The one-dimensional soft-Coulomb model of C³⁺

Three electrons on a continuous line repel by w(r) = 1/√(r² + 0.5625), in atomic units. A nucleus of charge 6 attracts each with v(x) = −6/√(x² + 0.5625). E is the lowest doublet, and E′ the lowest quartet.

Bounds, including those on v, orbital energies and Onsager's cost, are rounded outwards (lower ones down, upper ones up). Gaps and the percentage recovered come from the printed numbers.

Cutting the line at ±8 with Neumann conditions can only lower E, and v ≥ −0.747 outside. With one, two or three electrons out there, their repulsion dropped and the rest bounded as below, the energy is at least −11.895 − 0.747 = −12.642, −6.492 − 2 × 0.747 = −7.986 or −3 × 0.747 = −2.241. So a lower bound for |x| < 8 holds on the whole line, up to −12.642.

At the nucleus, v(0) = −8. Inside the cuts, orbitals 1 to 8 have energies of at least −6.492, −4.151, −2.817, −2.009, −1.495, −1.153, −0.932, −0.783. Dropping w gives E ≥ −2 × 6.492 − 4.151 = −17.135.

Onsager: w is positive definite, so the three electrons with countercharge 2.3 at 0 have energy ≥ 0, self-terms included. In place of their repulsion, v becomes −3.7/√(x² + 0.5625), at a cost of ½(3 + 2.3²)w(0) ≤ 5.527. The new levels inside the cuts give E ≥ −2 × 3.808 − 2.173 − 5.527 = −15.316, recovering 67% of w's effect (about 2.72).

A preliminary trial state gives E ≤ −14.41. Bazley's inequality w ≥ P[P(w + c)⁻¹P]⁻¹P − c holds for any projection P and shift c > 0. If P keeps the orbital products with energy under the cutoff −14.41 + 3c, all others stay at or above −14.41, and a finite matrix gives the bound. Projected singly, the pairs in the orbitals (1,1,2), even or odd under exchange, would trade means for harmonic means:
pair | number | ⟨w⟩ | 1/⟨1/(w + 0.3)⟩ − 0.3
(1,1) even | 1 | 1.099 | 1.059
(1,2) odd | 1.5 | 0.900 − 0.118 ≈ 0.782 | 0.739
(1,2) even | 0.5 | 0.900 + 0.118 ≈ 1.018 | 0.958
First order is about −17.135 + 1.099 + 1.5 × 0.782 + 0.5 × 1.018 ≈ −14.354. The cutoff −13.51 keeps nine doublets and gives −14.485. The best trial state's main configurations in the first eight orbitals have these uncertified weights.
orbitals | energy | in that matrix's lowest state | in the best trial state (hard-wall orbitals)
(1,1,2) | −2 × 6.492 − 4.151 = −17.135 | 0.9824 | 0.9724
(1,1,4) | −2 × 6.492 − 2.009 = −14.993 | 0.0166 | 0.0182
(1,2,3) | −6.492 − 4.151 − 2.817 = −13.460 | left out | 0.0069
(1,1,6) | −2 × 6.492 − 1.153 = −14.137 | 0.0008 | 0.0010
(1,1,8) | −2 × 6.492 − 0.783 = −13.767 | 0.0002 | 0.0004
(1,2,5) | −6.492 − 4.151 − 1.495 = −12.138 | left out | 0.0003
all others | – | under 0.0005 | 0.0008

Rayleigh–Ritz with walls at ±8 gives upper bounds, and gaps are relative to w's effect, 2.72.
c | cutoff | Neumann states | lower | upper | gap | time
0.3 | −13.51 | 9 | −14.485 | −14.389 | 3.5% | 0.10 s
1 | −11.41 | 27 | −14.433 | −14.416 | 0.63% | 0.13 s
2 | −8.41 | 110 | −14.4226 | −14.4188 | 0.14% | 0.18 s
3 | −5.41 | 335 | −14.4206 | −14.4192 | 0.051% | 0.37 s
5 | 0.59 | 1552 | −14.41972 | −14.41950 | 0.0081% | 3.7 s
At the fixed cutoff −5.41, c = 0.15 gives −14.4248, c = 1.5 gives −14.4214, c = 3 gives −14.4206 and c = 3.3 gives only the omitted states' −5.41 − 3 × 3.3 = −15.31. Altogether −14.41972 ≤ E ≤ −14.41950.

The same method encloses the other state.
state | bound without w (inside the cuts) | main orbitals and weight | lower | upper | minus E
lowest quartet | −13.460 | (1,2,3), 95% | −11.53368 | −11.53351 | [2.88582, 2.88621]

Heavier nuclei give:
nuclear charge | E | E′ − E
7 | [−17.6376, −17.6360] | [3.4018, 3.4048]
8 | [−20.91199, −20.91167] | [3.89392, 3.89452]
10 | [−27.59538, −27.59497] | [4.80978, 4.81059]